Positive kernels for the spin-3/2 chain with Heisenberg couplings 3/(4r² − 1)

Each site n ∈ ℤ has a spin Sₙ of length 3/2 (ħ = 1), and

H = Σₙ Σᵣ J(r) Sₙ·Sₙ₊ᵣ,

with J(r) = 3/(4r² − 1) for every r ≥ 1. Bound the ground-state energy per site, e, with no cut-off on the range.

Bounds are rounded outwards (lower ones down, upper ones up), and each term of a lower bound, such as the self-energy, is rounded down. Gaps and percentages come from the printed numbers.

For a block of ℓ adjacent spins with total spin T, let Q(ℓ) = T² ≥ 0. Summed over positions, it holds each pair at distance r < ℓ with weight 2(ℓ − r), and each Sₙ² with weight ℓ. Since J = 1, 1/5, 3/35, 1/21, 1/33, 3/143, … is convex, the numbers a(ℓ) = [J(ℓ − 1) − 2J(ℓ) + J(ℓ + 1)]/2 are positive: a(4) = 4/385, a(5) = 4/1001, a(6) = 4/2145, a(7) ≈ 0.000987, …. Per site, the sum of a(ℓ)Q(ℓ) over ℓ ≥ 4 is ½G(0) Sₙ² + Σᵣ G(r) Sₙ·Sₙ₊ᵣ, where G equals J for r ≥ 3 and continues inwards along a straight line, G(2) = 13/105, G(1) = 17/105 and G(0) = 1/5. G is called a positive kernel because this operator is nonnegative. Odd blocks have half-integer spin and Q ≥ 3/4, so it is even at least (3/4)[a(5) + a(7) + …] ≥ 0.0042.

Taking that operator out of H leaves J − G = 88/105 at r = 1 and 8/105 at r = 2, and the self-energy −(1/10) Sₙ² = −3/8. Apart from that constant, this is the sum of the translates of

K = (44/105) (S₁·S₂ + S₂·S₃) + (8/105) S₁·S₃,

and so at least K's lowest level per site. The sectors of K begin at −68/35 ≈ −1.943 for total spin ½ (2 multiplets), −82/35 ≈ −2.3429 for 3/2 (4), −136/105 ≈ −1.295 for 5/2 (3), 6/35 ≈ 0.171 for 7/2 (2) and 72/35 ≈ 2.057 for 9/2 (1). So e ≥ −2.3429 − 0.375 + 0.0042 = −2.7137.

A matrix-product state of bond dimension 24, with blocks of over 49 spins bounded piecewise by Cauchy–Schwarz, gives e ≤ −2.553. It has ⟨Q(4)⟩ = 2.31, ⟨Q(5)⟩ = 3.42, ⟨Q(6)⟩ = 2.54, ⟨Q(7)⟩ = 3.37 and ⟨Q(12)⟩ = 2.86. Its Σ a(ℓ)[⟨Q(ℓ)⟩ − min Q(ℓ)] over 4 ≤ ℓ ≤ 49 is 0.047, which is 29% of the gap from −2.553 down to −2.7137.

Using only blocks with ℓ ≥ 6 gives G(0), …, G(4) ≈ 0.07692, 0.0676, 0.0583, 0.04895, 0.0396, so J − G ≈ 0.9324, 0.1417, 0.0368, 0.0080. Sharing each remaining term unevenly among its copies on five spins gives

K = 0.15 S₁·S₂ + 0.3 S₂·S₃ + 0.3324 S₃·S₄ + 0.15 S₄·S₅ + 0.05 S₁·S₃ + 0.0417 S₂·S₄ + 0.05 S₃·S₅ + 0.0184 S₁·S₄ + 0.0184 S₂·S₅ + 0.008 S₁·S₅.

The lowest sectors of K begin at −2.393 for total spin ½, −2.47773 for 3/2, −2.202 for 5/2 and −1.821 for 7/2. So e ≥ −2.4778 − 0.1443 (self-energy) + 0.0012 (odd blocks) − 0.0003 (rounding of the couplings) = −2.6212.

Below, couplings that fit in a cluster are bounded by minimizing over density matrices with equal left and right marginals. The longer ones are each set to their least value, −3.75 J(r), or absorbed in a kernel that equals J at those distances. It is the straight line, or an optimized one that may hold any squares of weighted sums of 25 adjacent spins and reweight the odd blocks. A gap is the distance to −2.553 as a fraction of |e| ≈ 2.553.

spins | ΣJ beyond the cluster | bond by bond | gap | straight line | gap | optimized | gap | its time
3 | 0.30 | −3.67501 | 44% | −2.7136 | 6.3% | −2.694 | 5.5% | 0.1 s
4 | 0.21 | −3.611 | 41% | −2.7136 | 6.3% | −2.694 | 5.5% | 0.2 s
5 | 0.17 | −3.196 | 25% | −2.618 | 2.5% | −2.612 | 2.3% | 0.4 s
6 | 0.14 | −3.170 | 24% | −2.618 | 2.5% | −2.612 | 2.3% | 7 s

Altogether −2.612 ≤ e ≤ −2.553. The lower bound comes from the table's optimized entry for five spins, by a separate certificate that is not printed. On six spins the optimized kernel leaves a gap of 0.059, 10 times smaller than the 0.617 from bounding far bonds one by one. The kernels there, and the uncertified means of Sₙ·Sₙ₊ᵣ, are:

r | J | straight-line G | optimized G | mean with the optimized G | in the trial state
0 | – | 0.055 | 0.068 | – | –
1 | 1.0 | 0.049 | 0.065 | −2.896 | −2.822
2 | 0.20 | 0.043 | 0.058 | 1.967 | 1.772
3 | 0.086 | 0.038 | 0.049 | −1.893 | −1.421
4 | 0.048 | 0.032 | 0.039 | 1.967 | 1.147
5 | 0.030 | 0.027 | 0.029 | −2.896 | −0.988